One electron on the bare nuclei of C₄H₉N (SMILES C/C=C/NC)

The 14 nuclei of C₄H₉N are fixed by this idealized Z-matrix, in bohr and degrees:
C1
C2 C1 2.8
C3 C2 2.55 C1 124
N4 C3 2.6 C2 126 C1 180
C5 N4 2.75 C3 124 C2 −165
H6 C1 2.05 C2 110 C3 120
H7 C1 2.05 C2 112 C3 0
H8 C1 2.05 C2 110 C3 −120
H9 C2 2.05 C1 116 H6 −60
H10 C3 2.05 C2 120 C1 0
H11 N4 1.9 C3 115 C2 −10
H12 C5 2.05 N4 110 C3 −170
H13 C5 2.05 N4 111 C3 70
H14 C5 2.05 N4 111 C3 −50
One nonrelativistic electron in ℝ³ has H = −½Δ − Σ Zᵢ/rᵢ in atomic units. We enclose the deepest levels of this ion, C₄H₉N³⁹⁺.

Bounds are rounded outwards (lower ones down, upper ones up). Percentages come from the printed numbers.

Near a nucleus Z, the other 13 attract by Φ + U₁ + U₂ + …, where the multipole Uₗ has the angular mean square (Mₗrˡ)²/(2l+1), so M₁ is the field. Its 1s level should be near e = −Z²/2 − Φ. Distances are shown rounded, but all sums use them unrounded.
C1: Φ = 6/2.8 + 6/4.73 + 7/7.17 + 6/9.43 + 3×1/2.05 + 1/4.13 + 1/5.17 + 1/7.71 + 1/11.1 + 1/9.86 + 1/9.75 ≈ 7.348, so e ≈ −25.348. The fields, 0.77 from C2, 0.27 from C3, 0.24 from H6, 0.24 from H7 and 9 more, combine to M₁ = 1.08; M₂ = 0.245 and M₃ = 0.210.
C2: Φ = 6/2.8 + 6/2.55 + 7/4.59 + 6/7.09 + 2×1/3.996 + 1/4.04 + 1/2.05 + 1/3.99 + 1/4.92 + 1/8.54 + 1/7.71 + 1/7.77 ≈ 8.932, so e ≈ −26.932. The fields, 0.92 from C3, 0.77 from C1, 0.33 from N4, 0.24 from H9 and 9 more, combine to M₁ = 0.896; M₂ = 0.547 and M₃ = 0.244.
C3: Φ = 6/4.73 + 6/2.55 + 7/2.6 + 6/4.72 + 2×1/6.04 + 1/4.998 + 1/3.99 + 1/2.05 + 1/3.81 + 1/6.37 + 1/5.47 + 1/5.23 ≈ 9.648, so e ≈ −27.648. The fields, 1.0 from N4, 0.92 from C2, 0.27 from C5, 0.27 from C1 and 9 more, combine to M₁ = 0.725; M₂ = 0.659 and M₃ = 0.278.
N4: Φ = 6/7.17 + 6/4.59 + 6/2.6 + 6/2.75 + 2×1/8.33 + 1/7.60 + 1/5.11 + 1/3.91 + 1/1.9 + 1/3.95 + 2×1/3.98 ≈ 8.739, so e ≈ −33.239. The fields, 0.89 from C3, 0.79 from C5, 0.28 from C2, 0.28 from H11 and 9 more, combine to M₁ = 0.844; M₂ = 0.518 and M₃ = 0.254.
C5: Φ = 6/9.43 + 6/7.09 + 6/4.72 + 7/2.75 + 1/10.7 + 1/9.43 + 1/10.6 + 1/7.82 + 1/5.02 + 1/3.98 + 3×1/2.05 ≈ 7.634, so e ≈ −25.634. The fields, 0.93 from N4, 0.27 from C3, 0.24 from H12, 0.24 from H13 and 9 more, combine to M₁ = 1.23; M₂ = 0.306 and M₃ = 0.230.

Cutting space into disjoint balls and their exterior, with Neumann conditions, lowers every level. For a nucleus alone in a ball of radius d, the slopes of hydrogen's regular s and p solutions at Zd give floors, in units of Z²: N (d = 0.8) has its first two levels above −0.503×49 and −0.181×49; C (d = 0.9) has its first two levels above −0.504×36 and −0.183×36; H (d = 0.6) has no level under −2.557. In N4's ball the others attract by at most Σ Z/(distance − 0.8) ≈ 6/6.37 + 6/3.79 + 6/1.8 + 6/1.95 + 2×1/7.53 + 1/6.80 + 1/4.31 + 1/3.11 + 1/1.1 + 1/3.15 + 2×1/3.18, which rounds up to 11.8. The exterior's potential is harmonic, so it is lowest on some ball's surface. For each ball, here are that attraction, the floors under its first two levels, and the floor under the potential on its surface.
ball | others | first | second | surface
C1 | 10.2 | −28.4 | −16.8 | −16.9
C2 | 12.5 | −30.7 | −19.1 | −19.2
C3 | 13.7 | −31.9 | −20.3 | −20.4
N4 | 11.8 | −36.5 | −20.7 | −20.6
C5 | 10.7 | −28.9 | −17.3 | −17.4
H11 (the worst H) | 12.8 | −15.4 | – | −14.5
So at most 5 levels lie under ρ = −20.7, set by N4's second level, and the ground energy is at least −36.5, against −800 for the united atom.

With that count, Temple's lower bound lies about σ²/(−20.7 − e) under the energy of a trial function with variance σ². A plain 1s has σ² ≈ M₁²/Z² + 9M₂²/2Z⁴ + 45M₃²/Z⁶. The factor 1 + Σ Uₗ(1/(lZ²) + r/((l+1)Z)), over l ≤ L, cancels those multipoles and gains about 9M₁²/4Z⁴ + 15M₂²/2Z⁶ + 525M₃²/8Z⁸.
C1: σ² ≈ 1.08²/36 + 0.245²/288 + 0.210²/1037 ≈ 0.033, and with every remainder bounded it is at most 0.034, costing 0.034/4.65 = 0.0073. Polarizing gains 0.0020 + 9.6×10⁻⁶ + 1.7×10⁻⁶, and leaves σ² ≤ 0.00045, 0.00011, 5.3×10⁻⁵ for L = 1, 2, 3.
C2: σ² ≈ 0.896²/36 + 0.547²/288 + 0.244²/1037 ≈ 0.023, and with every remainder bounded it is at most 0.024, costing 0.024/6.23 = 0.0039. Polarizing gains 0.0014 + 4.8×10⁻⁵ + 2.3×10⁻⁶, and leaves σ² ≤ 0.0013, 0.00011, 3.1×10⁻⁵ for L = 1, 2, 3.
C3: σ² ≈ 0.725²/36 + 0.659²/288 + 0.278²/1037 ≈ 0.016, and with every remainder bounded it is at most 0.017, costing 0.017/6.95 = 0.0024. Polarizing gains 0.00091 + 7.0×10⁻⁵ + 3.0×10⁻⁶, and leaves σ² ≤ 0.0017, 0.00013, 2.1×10⁻⁵ for L = 1, 2, 3.
N4: σ² ≈ 0.844²/49 + 0.518²/534 + 0.254²/2614 ≈ 0.015, and with every remainder bounded it is at most 0.016, costing 0.016/12.5 = 0.0013. Polarizing gains 0.00067 + 1.7×10⁻⁵ + 7.3×10⁻⁷, and leaves σ² ≤ 0.00056, 3.7×10⁻⁵, 6.2×10⁻⁶ for L = 1, 2, 3.
C5: σ² ≈ 1.23²/36 + 0.306²/288 + 0.230²/1037 ≈ 0.042, and with every remainder bounded it is at most 0.043, costing 0.043/4.93 = 0.0087. Polarizing gains 0.0026 + 1.5×10⁻⁵ + 2.1×10⁻⁶, and leaves σ² ≤ 0.00068, 0.00016, 8.3×10⁻⁵ for L = 1, 2, 3.

Lehmann's method treats the 5 functions together: if (H−λ)(H−ρ) is negative on the span of m of them, m levels lie between λ and ρ. Terms between sites are bounded by Cauchy–Schwarz. This and Ritz's upper bounds take 0.7 s of interval arithmetic. The table has each level's enclosure without polarization, its widths before rounding as L grows, and the best enclosure.
level | near | L=0 | widths at L=1, 2, 3 | best | width/Φ
1 | N4 | [−33.2402, −33.2388] | 4×10⁻⁵, 3×10⁻⁶, 5×10⁻⁷ | [−33.2395767, −33.2395761] | 7×10⁻⁶%
2 | C3 | [−27.6500, −27.6475] | 0.0002, 2×10⁻⁵, 5×10⁻⁶ | [−27.648521, −27.648515] | 6×10⁻⁵%
3 | C2 | [−26.9359, −26.9320] | 0.0002, 2×10⁻⁵, 6×10⁻⁶ | [−26.933460, −26.933453] | 8×10⁻⁵%
4 | C5 | [−25.6427, −25.6339] | 0.0001, 3×10⁻⁵, 2×10⁻⁵ | [−25.63666, −25.63663] | 0.0004%
5 | C1 | [−25.3552, −25.3480] | 9×10⁻⁵, 2×10⁻⁵, 1×10⁻⁵ | [−25.35011, −25.35009] | 0.0003%

The C levels spread over at least 2.29, from C3 up to C1. To more digits C5's e is in [−25.6339977, −25.6339976], so level 4 lies between 0.00263 and 0.00267 below it. The balls' −36.5 was 9.8% too low.